A Schur complement for the transverse-field Ising model on a triangle with a tail

The bonds ⟨ij⟩ are 1–2, 1–3, 2–3, 3–4. With Pauli matrices, H = Σ J ZᵢZⱼ − Σ h Xᵢ. Enclose the lowest eigenvalue E₀ for
  (a) J = −1; h = 1
  (b) J = 1 on 3–4 and −3 elsewhere; h = 4 on sites 1, 2 and 1 elsewhere
  (c) J = −3; h = 2

Bounds, including intermediate ones, are rounded outwards (lower ones down, upper ones up). Percentages come from the rounded numbers as printed.

(a) No off-diagonal element is positive, so by Perron–Frobenius some ground state is nonnegative and has every symmetry. Up to the site permutation (1 2), and flipping all spins, the amplitudes (with their weights) are ψ₁ on ↑↑↑↑ (2), ψ₂ on ↓↑↑↑ (4), ψ₃ on ↑↑↓↑ (2), ψ₄ on ↑↑↑↓ (2), ψ₅ on ↓↓↑↑ (2), ψ₆ on ↓↑↓↑ (4). The weight w counts the configurations that share an amplitude. H is symmetric for the squared norm Σ wψ², and ⟨H⟩ = Σ wψ(Hψ)/Σ wψ². On the amplitudes, H acts as
  (Hψ)₁ = −4ψ₁ − 2ψ₂ − ψ₃ − ψ₄
  (Hψ)₂ = −ψ₁ − ψ₅ − 2ψ₆
  (Hψ)₃ = −ψ₁ + 2ψ₃ − ψ₅ − 2ψ₆
  (Hψ)₄ = −ψ₁ − 2ψ₄ − ψ₅ − 2ψ₆
  (Hψ)₅ = −2ψ₂ − ψ₃ − ψ₄
  (Hψ)₆ = −2ψ₂ − ψ₃ − ψ₄ + 2ψ₆

Single out ψ₁, which has the lowest diagonal entry. Call its index a, and write Hₐₖ for the coefficient of ψₖ in (Hψ)ₐ. The block Q of the other amplitudes has no positive off-diagonal element. So for any positive vector u, it exceeds the diagonal matrix of the ratios dₖ = (Qu)ₖ/uₖ by a sum of squares. Eliminating those amplitudes then proves H ≥ E, if E is below every dₖ and Σₖ HₐₖHₖₐ/(dₖ − E) ≤ Hₐₐ − E. With u = (1, …, 1) the ratios are −3, −1, −5, −4, −2, and E = −6.01 passes:
  2/(−3 + 6.01) + 1/(−1 + 6.01) + 1/(−5 + 6.01) ≤ 1.8542 ≤ −4 + 6.01 = 2.01.

With u = (4, 3, 7, 4, 3) the ratios are −5/2, −4/3, −24/7, −9/2, −4, and E = −5.43 passes:
  2/(−5/2 + 5.43) + 1/(−4/3 + 5.43) + 1/(−24/7 + 5.43) ≤ 1.4264 ≤ −4 + 5.43 = 1.43.

For an upper bound, ψ = (17, 5, 4, 8, 4, 3) has Hψ = (−90, −27, −19, −43, −22, −16) and ⟨H⟩ = (−3060 − 540 − 152 − 688 − 176 − 192)/(578 + 100 + 32 + 128 + 32 + 36) = −2404/453 ≤ −5.3068. Second-order perturbation theory, Hₐₐ − Σₖ HₐₖHₖₐ/(Hₖₖ − Hₐₐ), gives −4 − 1/2 − 1/6 − 1/2 ≈ −5.167, provably too high.

Hence −5.43 ≤ E₀ ≤ −5.3068, a gap of 9.4% of the trial energy's depth below the best unsymmetrized configuration (at −4). Numerically (uncertified) E₀ ≈ −5.3091, so the lower bound has 98% of the slack.

(b) Now
  (Hψ)₁ = −8ψ₁ − 8ψ₂ − ψ₃ − ψ₄
  (Hψ)₂ = −4ψ₁ + 4ψ₂ − 4ψ₅ − 2ψ₆
  (Hψ)₃ = −ψ₁ + 2ψ₃ − ψ₅ − 8ψ₆
  (Hψ)₄ = −ψ₁ − 10ψ₄ − ψ₅ − 8ψ₆
  (Hψ)₅ = −8ψ₂ − ψ₃ − ψ₄ + 4ψ₅
  (Hψ)₆ = −2ψ₂ − 4ψ₃ − 4ψ₄ + 2ψ₆

Single out ψ₄. With u = (7, 3, 3, 3, 4) the ratios are −83/7, −12, −12, −5, −5/2, and E = −13.59 passes:
  1/(−83/7 + 13.59) + 1/(−5 + 13.59) + 32/(−5/2 + 13.59) ≤ 3.5790 ≤ −10 + 13.59 = 3.59.

With u = (18, 7, 8, 6, 12) the ratios are −104/9, −92/7, −13, −20/3, −11/6, and E = −13.44 passes:
  1/(−104/9 + 13.44) + 1/(−20/3 + 13.44) + 32/(−11/6 + 13.44) ≤ 3.4354 ≤ −10 + 13.44 = 3.44.

For an upper bound, ψ = (13, 5, 6, 26, 4, 9) has Hψ = (−176, −66, −77, −349, −56, −120) and ⟨H⟩ = (−4576 − 1320 − 924 − 18148 − 448 − 4320)/(338 + 100 + 72 + 1352 + 32 + 324) ≤ −13.4066. Second-order perturbation theory gives −10 − 1/2 − 1/14 − 8/3 ≈ −13.238, provably too high.

Hence −13.44 ≤ E₀ ≤ −13.4066, a gap of 0.98% of the trial energy's depth below the best unsymmetrized configuration (at −10). Numerically E₀ ≈ −13.4083, so the lower bound has 95% of the slack.

(c) Now
  (Hψ)₁ = −12ψ₁ − 4ψ₂ − 2ψ₃ − 2ψ₄
  (Hψ)₂ = −2ψ₁ − 2ψ₅ − 4ψ₆
  (Hψ)₃ = −2ψ₁ + 6ψ₃ − 2ψ₅ − 4ψ₆
  (Hψ)₄ = −2ψ₁ − 6ψ₄ − 2ψ₅ − 4ψ₆
  (Hψ)₅ = −4ψ₂ − 2ψ₃ − 2ψ₄
  (Hψ)₆ = −4ψ₂ − 2ψ₃ − 2ψ₄ + 6ψ₆

Single out ψ₁. With u = (1, …, 1) the ratios are −6, 0, −12, −8, −2, and E = −14.7 passes:
  8/(−6 + 14.7) + 4/(0 + 14.7) + 4/(−12 + 14.7) ≤ 2.6732 ≤ −12 + 14.7 = 2.7.

With u = (4, 3, 7, 3, 2) the ratios are −7/2, 4/3, −8, −12, −12, and E = −13.75 passes:
  8/(−7/2 + 13.75) + 4/(4/3 + 13.75) + 4/(−8 + 13.75) ≤ 1.7414 ≤ −12 + 13.75 = 1.75.

For an upper bound, ψ = (21, 4, 3, 7, 3, 2) has Hψ = (−288, −56, −38, −98, −36, −24) and ⟨H⟩ = (−12096 − 896 − 228 − 1372 − 216 − 192)/(882 + 64 + 18 + 98 + 18 + 16) = −1875/137 ≤ −13.6861. Second-order perturbation theory gives −12 − 2/3 − 2/9 − 2/3 ≈ −13.556, provably too high.

Hence −13.75 ≤ E₀ ≤ −13.6861, a gap of 3.8% of the trial energy's depth below the best unsymmetrized configuration (at −12). Numerically E₀ ≈ −13.6938, so the lower bound has 88% of the slack.